An off-centre donor in a parabolic wire

The confinement has ω_x = 0.25 and ω_y = 0.25. In effective atomic units and without spin, H = ½p² + 0.03125(x − 1)² + 0.03125y² − 1/r. Enclose E, the lowest level with odd parity under y → −y and even parity under z → −z, in the 3D continuum.

Bounds, including intermediate ones, are rounded outwards (lower ones down, upper ones up). Gaps and percentages come from the printed numbers.

Expanded, H = H₀ − 1/r with H₀ = ½p² + 0.03125ρ² − 0.0625x + 0.03125, where ρ² = x² + y². Its normal modes have Ω = 0.25 along x; Ω = 0.25 along y, with one quantum of 0.25 for the odd parity, and motion along z is free. So its spectrum in the sector starts at E₀ = 0.5.

Dropping the harmonic terms leaves the Coulomb level n = 2, so E ≥ −1/8. Giving 0.285p² to the attraction puts its level n = 2 at −0.125/0.57. Then H₀ − 0.285p² starts at 0.5·√0.43 ≥ 0.3278. Together, E ≥ 0.1085. From above, the trial function r e^(−λr) with nℓ, abs(m) = 2p, 1 has ⟨H⟩ = 0.5λ² − 0.5λ + 0.03125 + 0.1875/λ², and λ = 0.94 gives E ≤ 0.2153.

To prove E ≥ ε, show that H − ε has no negative eigenvalue. For a share t of the kinetic energy, write H − ε = [t(p² + λ²)/2 − 1/r] + W. The bracket is diagonal in the Sturmians, which are Coulomb functions with the common exponent λ and ⟨1/r⟩ = 1. Its entries are tλn − 1, with n = radial nodes + ℓ + 1, so only the first few are negative. If W ≥ 0, then W ≥ WP(PWP)⁻¹PW for any projector P (Aronszajn), and with P on a few Sturmians that leaves a finite matrix. For one function φ, with w = ⟨s, Wφ⟩ on each Sturmian s, the determinant changes sign, so that one negative eigenvalue is lifted, if ⟨φ, Wφ⟩ + Σw²/(tλn − 1) < 0. Sturmians left out of a table have w = 0.

Take t = 0.396, λ = 1.1 and ε = 0.147. Then H₀ − 0.198p² starts at 0.5·√0.604 ≥ 0.38858. That is at least ε + tλ²/2 = 0.38658, so W ≥ 0. For the single Sturmian φ with nℓ, abs(m) = 2p, 1,
  Wφ = [1.3288/r − 0.72075 + 0.03125ρ² − 0.0625x]φ.
The table has each operator's element between s and φ at λ = 1. By scaling, w is their sum with the weights −0.72075/1.1 ≈ −0.65523, 0.03125/1.1³ ≈ 0.023479 and −0.0625/1.1² ≈ −0.051653, plus 1.3288 for s = φ.
s (nℓ, abs(m)) | overlap | ρ² | x | w | tλn − 1 | w²/(tλn − 1)
2p, 1 | 2 | 12 | 0 | 0.3001 | −0.1288 | −0.6992
3p, 1 | −1 | −18 | 0 | 0.2326 | 0.3068 | 0.1763
3d, 2 | 0 | 0 | −3 | 0.1550 | 0.3068 | 0.07831
4p, 1 | 0 | 18√10/5 | 0 | 0.2673 | 0.7424 | 0.09624
4d, 2 | 0 | 0 | √6/2 | −0.06326 | 0.7424 | 0.005390
4f, 1 | 0 | −8√15/5 | 0 | −0.1455 | 0.7424 | 0.02852
5p, 1 | 0 | −6√5/5 | 0 | −0.06300 | 1.178 | 0.003369
5f, 1 | 0 | 2√30/5 | 0 | 0.05144 | 1.178 | 0.0022
The last column and ⟨φ, Wφ⟩ = 0.3001 add up to −0.0088 < 0. That lifts the bracket's only negative entry, so E ≥ 0.147.

A mixture φ = Σ c·s does better, at t = 0.38, λ = 1.1 and ε = 0.159. Then H₀ − 0.19p² starts at 0.5·√0.62 ≥ 0.39370. That covers ε + tλ²/2 = 0.3889. With ⟨X⟩ for ⟨s, Xφ⟩ at λ = 1.1,
  w = ⟨s, Wφ⟩ = 0.682·n·c − 0.73275⟨1⟩ + 0.03125⟨ρ²⟩ − 0.0625⟨x⟩.
s (nℓ, abs(m)) | c | ⟨1⟩ | ⟨ρ²⟩ | ⟨x⟩ | w | tλn − 1 | w²/(tλn − 1)
2p, 1 | 15 | 30.00 | 162.6 | 4.959 | 3.249 | −0.164 | −64.37
3p, 1 | −3 | −20.381 | −256.64 | −7.4380 | 1.241 | 0.254 | 6.063
3d, 2 | −2 | −5.455 | −54.09 | −44.71 | 1.009 | 0.254 | 4.008
4p, 1 | −1 | 0.6758 | 151.7 | 4.704 | 1.223 | 0.672 | 2.226
4d, 2 | 0 | 2.2268 | 66.252 | 21.116 | −0.8811 | 0.672 | 1.155
4f, 3 | 0 | 0 | 0 | 9.917 | −0.6198 | 0.672 | 0.5717
4f, 1 | 1 | 3.636 | −53.97 | −2.561 | −1.463 | 0.672 | 3.185
5p, 1 | 0 | 1.928 | 3.222 | −1.109 | −1.243 | 1.09 | 1.417
5d, 2 | 0 | 0 | −35.41 | 3.541 | −1.328 | 1.09 | 1.618
5f, 3 | 0 | 0 | 0 | −3.506 | 0.2191 | 1.09 | 0.044
5f, 1 | 0 | −1.2856 | −7.6219 | 0.90533 | 0.6473 | 1.09 | 0.38
5g, 2 | 0 | 0 | 17.04 | −6.049 | 0.9106 | 1.09 | 0.7607
6p, 1 | 0 | 0 | −38.53 | 0 | −1.204 | 1.508 | 0.9613
6d, 2 | 0 | 0 | 7.229 | −3.105 | 0.4200 | 1.508 | 0.12
6f, 1 | 0 | 0 | 29.64 | 0 | 0.9263 | 1.508 | 0.5690
6g, 2 | 0 | 0 | −5.388 | 1.913 | −0.2879 | 1.508 | 0.055
6h, 1 | 0 | 0 | −24.096 | 0 | −0.7530 | 1.508 | 0.38
7p, 1 | 0 | 0 | 11.29 | 0 | 0.3528 | 1.926 | 0.065
7f, 1 | 0 | 0 | −9.340 | 0 | −0.2919 | 1.926 | 0.044
7h, 1 | 0 | 0 | 6.956 | 0 | 0.2174 | 1.926 | 0.025
Here Σ cw = 40.31 and the last column sums to −40.72. Their total is negative, so E ≥ 0.159.

Now P takes all Sturmians with n ≤ N. The upper bound is Rayleigh–Ritz's in the same shells, with its own λ, and both are checked in interval arithmetic.
N | functions | λ | t | lower | upper | gap/binding | seconds, given λ
2 | 1 | 1.1 | 0.396 | 0.148 | 0.216 | 0.20 | 0.01
3 | 3 | 1.4 | 0.276 | 0.154 | 0.185 | 0.092 | 0.02
4 | 7 | 1.2 | 0.34 | 0.1593 | 0.1703 | 0.033 | 0.02
6 | 22 | 1.2 | 0.337 | 0.16369 | 0.16508 | 0.0041 | 0.03
8 | 50 | 1.5 | 0.24 | 0.16436 | 0.164521 | 4.8e-4 | 0.03
11 | 125 | 1.5 | 0.24 | 0.1644580 | 0.1644639 | 1.8e-5 | 0.07
15 | 308 | 1.5 | 0.24 | 0.16446163 | 0.16446176 | 3.9e-7 | 0.3
The binding energy obeys 0.33553824 ≤ E₀ − E ≤ 0.33553837, and relative gaps use its lower end. The earlier lower bounds fall short of the best upper one by 86% (free atom), 17% (shared kinetic energy), 5.2% (one-function projection) and 1.6% (mixture). For a host like InAs (mass 0.023, permittivity 15) the energy unit is 2.78 meV, so this level lies about 0.933 meV below E₀.

Perturbation theory from −1/8 adds 0.78125 at first order, and −6.6 (ℓ = 1), −39/128 (ℓ = 2) and −0.65 (ℓ = 3) at second order. Its total, −6.90, is below the best lower bound by 2110% of the binding energy.

Keeping only the lowest angular momenta, at N = 11 and the same λ, with t searched afresh:
max ℓ | its weight in ψ at N = 15 (uncertified) | lower | upper
1 | 0.9231 | 0.148 | 0.192
2 | 0.0475 | 0.1593 | 0.175
3 | 0.0256 | 0.1633 | 0.1665
4 | 0.0021 | 0.16400 | 0.16536
5 | 0.0013 | 0.16432 | 0.16468

The best Ritz function's moments (uncertified), with the first trial's in brackets, are ⟨1/r⟩ ≈ 0.421 (0.470), ⟨x²⟩ ≈ 1.86 (1.70), ⟨y²⟩ ≈ 4.48 (5.09), ⟨z²⟩ ≈ 2.75 (1.70) and ⟨x⟩ ≈ 0.563 (0).

Other levels, bounded the same way:
sector | level | lower | upper | level − E ≥ | ≤
even in y, even in z | 1 | −0.42065 | −0.42064 | −0.58512 | −0.58510
even in y, odd in z | 1 | 0.03557 | 0.03559 | −0.12890 | −0.12887
odd in y, odd in z | 1 | 0.33403 | 0.33413 | 0.16956 | 0.16967

The sector's lowest level of H + gx is concave in g, and its slope is the mean ⟨x⟩. So the chords between lower bounds at ±g and E ≤ 0.16446176 enclose that mean.
g | lower at g | lower at −g | mean ≥ | ≤
0.02 | 0.17383952 | 0.15123223 | 0.46 | 0.67
0.002 | 0.16556888 | 0.16331593 | 0.553 | 0.573
0.0002 | 0.16457408 | 0.16434879 | 0.5616 | 0.5649